The ground-state spin of Ni₅Cr₅ as a ring of 10 with second-neighbour bonds

Sites 1, 3, 5, 7, 9 are Ni²⁺ (s = 1); sites 2, 4, 6, 8, 10 are Cr³⁺ (s = 3/2). H = Σ J Sᵢ·Sⱼ over 20 bonds (model values, cm⁻¹):
J = 20 on 1–2, 1–10, 2–3, 3–4, 4–5, 5–6, 6–7, 7–8, 8–9, 9–10
J = 12 on 2–4, 2–10, 4–6, 6–8, 8–10
J = 8 on 1–3, 1–9, 3–5, 5–7, 7–9
Without diagonalizing, which total spin from 1/2 to 25/2 has the least energy E(S)? M is the total Sᶻ.

Bounds are rounded outwards (lower ones down, upper ones up) unless marked “about”. Differences and the percentage come from the printed bounds.

Lieb–Mattis fails on the loop 1–2–3–1, with its 3 antiferromagnetic bonds. A best collinear state turns 2, 3, 6, 9 down and frustrates 1–10, 2–3, 4–5, 5–7, 7–8, 8–10, for an energy −475 + 2×155 = −165 and |M| = 5/2. Others tie with it at |M| = 1/2. A matrix-product state certifies E(1/2) ≤ −318.93. Any sector with a lower bound above that is out.

Split H − 60M into solvable pieces, whose minima add up to a lower bound. S(A) sums the spins on the sites A. M′ is a piece's own M:
  4 S(1,2,3)² − 20M′ is least at spin 3/2: 4×3.75 − 20×(3/2) = −15; likewise S(1,9,10)², S(3,4,5)², S(5,6,7)² and S(7,8,9)²
  6 S(1,2,10)² − 20M′ is least at spin 1: 6×2 − 20×1 = −8; likewise S(2,3,4)², S(4,5,6)², S(6,7,8)² and S(8,9,10)²
Bonds in several pieces get their full J: 12 + 8 = 20 on 1–2 (and bonds equivalent by symmetry). The pieces' fields total 3×20 = 60 on every site. Subtract the squares' s(s+1) terms, 440. The sum is −5×15 − 5×8 − 440 = −555, so at M = S, E(S) ≥ −555 + 60S. That reaches −318.93 at S ≈ 3.93, and excludes S ≥ 9/2.

A moment bound minimizes ⟨H⟩ requiring only ⟨O†O⟩ ≥ 0 for spin polynomials O of a given degree (at degree 3, scalars and vectors on connected sites), and that S² acts as S(S+1) in the moments used. Optimality adds two facts about a sector's lowest state: ⟨[H, Sᵢ·Sⱼ×Sₖ]⟩ = 0, and ⟨[O, [H, O]]⟩ ≥ 0 for O = Σ c Sᵢ·Sⱼ. Certified bounds on E(S) (costs are for S = 1/2), with a dash where one wasn't run:
S | multiplets | degree 1 (7 moments, <0.1 s) ≥ | degree 2 (128, 0.1 s) ≥ | + optimality (128, 0.5 s) ≥ | + degree 3 (938, 2 s) ≥ | trial ≤
1/2 | 2870 | −412.71 | −332.20 | −330.65 | −323.96 | −318.93
3/2 | 5002 | −399.50 | −319.22 | −317.64 | −311.12 | −303.95
5/2 | 5953 | −377.42 | −296.92 | – | – | –
7/2 | 5715 | −346.42 | −264.55 | – | – | –
The spins not listed are already excluded.

Degree 1 removes none; degree 2 removes S = 5/2 and 7/2; optimality removes S = 3/2. E(1/2) is enclosed to 5.03 cm⁻¹ (1.6% of 318.93). So the ground state has S = 1/2. The lowest level of another spin lies between −311.12 + 318.93 = 7.81 and −303.95 + 323.96 = 20.01 cm⁻¹ higher. In H − hM, no higher spin crosses before h = 7.81 cm⁻¹, about 8.4 T at g = 2 (0.9337 cm⁻¹ per tesla).

Uncertified, symmetrized ⟨Sᵢ·Sⱼ⟩ at S = 1/2 in the last relaxation (trial state in brackets), for one bond of each symmetry class: −1.16 (−1.11) on 1–2, −0.25 (−0.31) on 1–3, −1.38 (−1.41) on 2–4.